Entropy of multiple bonds with restricted valence on the square lattice

Each edge of the infinite square lattice has a bond order from 0 to 3, and the four orders at a vertex must sum to 2, 3, 4, 5, 6 or 7. All such assignments have weight 1. Bound κ = lim Z^(1/N), where Z sums these weights on a rectangle of N vertices, with the outgoing edges free. The entropy per vertex is ln κ.

Bounds are rounded outwards (lower ones down, upper ones up), and the gaps between them come from the printed numbers.

Let λₙ and μₙ be the growth factors of Z per row on an open strip and on a cylinder, with rows of n vertices. Building Z column by column instead uses a matrix S that is symmetric, because the weights are mirror symmetric. Rayleigh's principle for S, with half of a strip as trial vector, gives κ^(n−m) ≥ λₙ/λₘ for even m < n, and tr Sⁿ gives κⁿ ≤ μₙ for even n (Calkin–Wilf).

Each growth factor is the top eigenvalue of a transfer matrix T, in which a row stands for the n edges that lead to the next. Rows equivalent under spatial symmetry form one class. Entry (i, j) sums the weights of all rows of class j that can follow one of class i. Rows that are forbidden, or that nothing can follow, are left out.

With no vertices a row is one free edge, so λ₀ = 4.
Strip of 1, on 0, 1, 2, 3: T = [13 15 15 13; 15 15 13 10; 15 13 10 6; 13 10 6 3] maps (34, 33, 28, 21) to (1630, 1579, 1345, 1003), so 1003/21 ≤ λ₁ ≤ 1345/28. Numerically, λ₁ ≈ 47.911.
Strip of 2, on 00, 01, 02, 03, 11, 12, 13, 22, 23, 33: T = [45 100 96 80 57 112 96 57 100 45; 50 105 96 77 56 105 86 50 84 36; 48 96 86 66 48 86 66 39 60 23; 40 77 66 52 36 60 46 24 35 12; 57 112 96 72 57 100 78 45 72 30; 56 105 86 60 50 84 60 36 53 20; 48 86 66 46 39 60 42 23 32 11; 57 100 78 48 45 72 46 30 40 14; 50 84 60 35 36 53 32 20 25 8; 45 72 46 24 30 40 22 14 16 5] maps (54, 52, 44, 32, 51, 44, 33, 39, 30, 24) to (31720, 30496, 25763, 19000, 29946, 25888, 19576, 22933, 17774, 14128), so 25763/44 ≤ λ₂ ≤ 19000/32. Numerically, λ₂ ≈ 588.43.
Cylinder of 2, joined both ways round, on 00, 01, 02, 03, 11, 12, 13, 22, 23, 33: T = [13 26 24 20 15 28 24 15 26 13; 13 27 24 19 14 27 22 13 23 10; 12 24 22 16 12 22 18 10 16 6; 10 19 16 13 9 15 12 6 9 3; 15 28 24 18 15 26 20 13 20 10; 14 27 22 15 13 23 16 10 16 6; 12 22 18 12 10 16 13 6 9 3; 15 26 20 12 13 20 12 10 12 6; 13 23 16 9 10 16 9 6 9 3; 13 20 12 6 10 12 6 6 6 3] maps (32, 30, 25, 18, 30, 26, 20, 24, 19, 16) to (4876, 4639, 3874, 2787, 4622, 4026, 3049, 3690, 2927, 2462), so 4876/32 ≤ μ₂ ≤ 3874/25. Numerically, μ₂ ≈ 154.12.

Each eigenvalue lies between a Rayleigh quotient and the largest ratio (Tv)ᵢ/vᵢ of a positive vector (Collatz–Wielandt), and what follows uses those enclosures unrounded, or the exact values. The table takes the best m, and gives the least gap so far in ln κ over the entropy, Δ ≈ 2.51 per vertex. The time at n = 5 includes finding μ₅.
n | m | κ ≥ | κ ≤ | gap/Δ | time
1 | 0 | 11.9777 | – | – | <0.01 s
2 | 0 | 12.1287 | 12.4144 | 0.93% | <0.01 s
3 | 2 | 12.2531 | – | 0.52% | <0.01 s
4 | 2 | 12.2548 | 12.2587 | 0.013% | 0.01 s
5 | 4 | 12.2561 | – | 0.0085% | 0.04 s
6 | 4 | 12.256133 | 12.256210 | 0.00025% | 0.2 s
7 | 6 | 12.256150 | – | 0.00020% | 0.2 s
8 | 6 | 12.2561507 | 12.2561527 | 6.5×10⁻⁶% | 4 s
9 | 8 | 12.2561509 | – | 5.9×10⁻⁶% | 4 s

Parity matters here: λ₂/λ₁ = 12.282 exceeds κ and μ₃^(1/3) = 12.238 is below κ.

Altogether 12.2561509 ≤ κ ≤ 12.2561527, so 2.50602792 ≤ ln κ ≤ 2.50602808. With activities exp(∓0.001/2) for state 3, μ₈ gives κ ≤ 12.2543949 and κ ≤ 12.2579114. By convexity, with κ ≥ 12.2561509, its share ρ of the edges obeys 0.14328 ≤ ρ ≤ 0.14364.